Critical couplings of the well (1 − r)²/(1 + r)⁵, from Birman–Schwinger traces

In the continuum in three dimensions, H = −∇² − g v(r) (ħ = 1, mass ½), with v(r) = (1 − r)²/(1 + r)⁵. Bound states with ℓ = 0 appear at couplings g₁ < g₂ < …. Bound the first two from the sums Tₙ = Σⱼ gⱼ⁻ⁿ, then repeat for v multiplied by 1/(1 + r)² and for v multiplied by r/(1 + r).

Bounds are rounded outwards (lower ones down, upper ones up). Percentages come from the printed numbers.

At zero energy the reduced radial function obeys f″ = −g v f. Starting from f(∞) = 1, it is regular when the Jost function D(g), its value at r = 0, vanishes. With y = 1 + r and f = Σ(−g)ⁿfₙ, f₀ = 1, the step from v fₙ to fₙ₊₁ turns y^(−p) into y^(2−p)/((p − 1)(p − 2)). With D = Σ(−g)ⁿdₙ:

v f₀ = 1/y³ − 4/y⁴ + 4/y⁵
f₁ = 1/(2y) − 2/(3y²) + 1/(3y³)
d₁ = 1/2 − 2/3 + 1/3 = 1/6 ≈ 0.1666667
v f₁ = 1/(2y⁴) − 8/(3y⁵) + 5/y⁶ − 4/y⁷ + 4/(3y⁸)
f₂ = 1/(12y²) − 2/(9y³) + 1/(4y⁴) − 2/(15y⁵) + 2/(63y⁶)
d₂ = 1/12 − 2/9 + 1/4 − 2/15 + 2/63 = 1/105 ≈ 0.009523810
v f₂ = 1/(12y⁵) − 5/(9y⁶) + 53/(36y⁷) − 91/(45y⁸) + 493/(315y⁹) − 208/(315y¹⁰) + 8/(63y¹¹)
f₃ = 1/(144y³) − 1/(36y⁴) + 53/(1080y⁵) − 13/(270y⁶) + 493/(17640y⁷) − 26/(2835y⁸) + 4/(2835y⁹)
d₃ = 1/144 − 1/36 + 53/1080 − 13/270 + 493/17640 − 26/2835 + 4/2835 = 89/317520 ≈ 0.0002802973
v f₃ = 1/(144y⁶) − 1/(18y⁷) + 203/(1080y⁸) − 16/(45y⁹) + 817/(1960y¹⁰) − 2489/(7938y¹¹) + 661/(4410y¹²) − 8/(189y¹³) + 16/(2835y¹⁴)
f₄ = 1/(2880y⁴) − 1/(540y⁵) + 29/(6480y⁶) − 2/(315y⁷) + 817/(141120y⁸) − 2489/(714420y⁹) + 661/(485100y¹⁰) − 2/(6237y¹¹) + 4/(110565y¹²)
d₄ = 20609/4086482400 ≈ 5.043213×10⁻⁶
d₅ ≈ 6.114985×10⁻⁸, d₆ ≈ 5.329525×10⁻¹⁰

Decimals are shown rounded, and later steps use unrounded values. D is the determinant Π(1 − g/gⱼ) of a positive kernel, so T₁ = d₁, T₂ = d₁T₁ − 2d₂, and so on by Newton's identities:

T₂ = 1/36 − 2/105 = 11/1260 ≈ 0.0087301587
T₃ = 11/7560 − 1/630 + 89/105840 = 5/7056 ≈ 0.00070861678
T₄ = 5/42336 − 11/132300 + 89/1905120 − 20609/1021620600 = 125663/2043241200 ≈ 0.000061501794
T₅ ≈ 5.4138216×10⁻⁶, T₆ ≈ 4.7816147×10⁻⁷

Positivity means Tₙ^(−1/n) < g₁ < Tₙ₋₁/Tₙ. By Bonferroni's inequalities, the first zero of D cut off at order n is a lower bound for odd n and an upper one for even n. A validated node count gives 11.309246 < g₁ < 11.309247, and brackets give each printed bound's relative error, from the middle of that interval.

n | Tₙ^(−1/n) | Tₙ₋₁/Tₙ | zero at order n
1 | 6.0 (47%) | none | 6.0 (47%)
2 | 10.70 (5.4%) | 19.1 (69%) | none
3 | 11.216 (0.82%) | 12.4 (9.6%) | 10.0 (12%)
4 | 11.292 (0.15%) | 11.53 (2.0%) | 11.68 (3.3%)
5 | 11.3057 (0.031%) | 11.361 (0.46%) | 11.279 (0.27%)
6 | 11.30848 (0.0068%) | 11.323 (0.12%) | 11.3116 (0.021%)

Four traces also define a 2×2 Ritz problem, (T₁ − gT₂)(T₃ − gT₄) = (T₂ − gT₃)², or g² − 116.8387g + 1204.252 = 0. Its roots G₁ ≈ 11.424 and G₂ ≈ 105.41 give g₁ ≤ 11.43, 1.8 times closer than T₃/T₄, and g₂ ≤ 105.5. Taking G₂⁻⁴ ≈ 8.10×10⁻⁹ out of T₄ raises that trace's bound from 11.29218 to g₁ ≥ 11.29255, which removes 2.2% of its error. Taking G₁⁻² ≈ 0.0076624 out of T₂ gives g₂ ≥ 30.6, which is 27% below the node count's g₂ ≈ 41.795.

For v multiplied by 1/(1 + r)²:
v f₀ = 1/y⁵ − 4/y⁶ + 4/y⁷
f₁ = 1/(12y³) − 1/(5y⁴) + 2/(15y⁵)
d₁ = 1/12 − 1/5 + 2/15 = 1/60 ≈ 0.01666667
v f₁ = 1/(12y⁸) − 8/(15y⁹) + 19/(15y¹⁰) − 4/(3y¹¹) + 8/(15y¹²)
f₂ = 1/(504y⁶) − 1/(105y⁷) + 19/(1080y⁸) − 2/(135y⁹) + 4/(825y¹⁰)
d₂ = 1/504 − 1/105 + 19/1080 − 2/135 + 4/825 = 1/11550 ≈ 0.00008658009
v f₂ = 1/(504y¹¹) − 11/(630y¹²) + 481/(7560y¹³) − 233/(1890y¹⁴) + 1997/(14850y¹⁵) − 584/(7425y¹⁶) + 16/(825y¹⁷)
f₃ = 1/(45360y⁹) − 1/(6300y¹⁰) + 481/(997920y¹¹) − 233/(294840y¹²) + 1997/(2702700y¹³) − 292/(779625y¹⁴) + 1/(12375y¹⁵)
d₃ = 71/324324000 ≈ 2.189169×10⁻⁷
d₄ ≈ 3.239784×10⁻¹⁰
T₂ = 1/3600 − 1/5775 = 29/277200 ≈ 0.0001046176
T₃ = 29/16632000 − 1/693000 + 71/108108000 = 23/24024000 ≈ 9.573760×10⁻⁷
T₄ = 23/1441440000 − 29/3201660000 + 71/19459440000 − 6109/4714049340000 ≈ 9.251166×10⁻⁹
Then g² − 1053.868g + 97753.15 = 0, so 101.968 ≤ g₁ ≤ 102.79 and, from T₂, 316 ≤ g₂ ≤ 952.

For v multiplied by r/(1 + r):
v f₀ = 1/y³ − 5/y⁴ + 8/y⁵ − 4/y⁶
f₁ = 1/(2y) − 5/(6y²) + 2/(3y³) − 1/(5y⁴)
d₁ = 1/2 − 5/6 + 2/3 − 1/5 = 2/15 ≈ 0.1333333
v f₁ = 1/(2y⁴) − 10/(3y⁵) + 53/(6y⁶) − 61/(5y⁷) + 29/(3y⁸) − 64/(15y⁹) + 4/(5y¹⁰)
f₂ = 1/(12y²) − 5/(18y³) + 53/(120y⁴) − 61/(150y⁵) + 29/(126y⁶) − 8/(105y⁷) + 1/(90y⁸)
d₂ = 1/12 − 5/18 + 53/120 − 61/150 + 29/126 − 8/105 + 1/90 = 71/12600 ≈ 0.005634921
v f₂ = 1/(12y⁵) − 25/(36y⁶) + 899/(360y⁷) − 9307/(1800y⁸) + 2176/(315y⁹) − 9839/(1575y¹⁰) + 193/(50y¹¹) − 111/(70y¹²) + 124/(315y¹³) − 2/(45y¹⁴)
f₃ = 1/(144y³) − 5/(144y⁴) + 899/(10800y⁵) − 9307/(75600y⁶) + 272/(2205y⁷) − 9839/(113400y⁸) + 193/(4500y⁹) − 111/(7700y¹⁰) + 31/(10395y¹¹) − 1/(3510y¹²)
d₃ = 33329/283783500 ≈ 0.0001174452
d₄ ≈ 1.465323×10⁻⁶
T₂ = 4/225 − 71/6300 = 41/6300 ≈ 0.006507937
T₃ = 41/47250 − 71/94500 + 33329/94594500 = 739/1576575 ≈ 0.0004687376
T₄ ≈ 0.000062498348 − 0.000036671706 + 0.000015659355 − 5.861293×10⁻⁶ ≈ 0.00003562470
Then g² − 140.1216g + 1660.991 = 0, so 12.944 ≤ g₁ ≤ 13.08 and, from T₂, 39.0 ≤ g₂ ≤ 127.1.

In these two cases node counts give g₁ ≈ 102.065 and 12.960, and g₂ ≈ 422.46 and 49.289, so g₂/g₁ goes from 3.70 to 4.14 and 3.80. Bargmann's 1/T₁ now falls short of g₁ by 41% and 42%, and T₂^(−1/2) by 4.2% and 4.4%.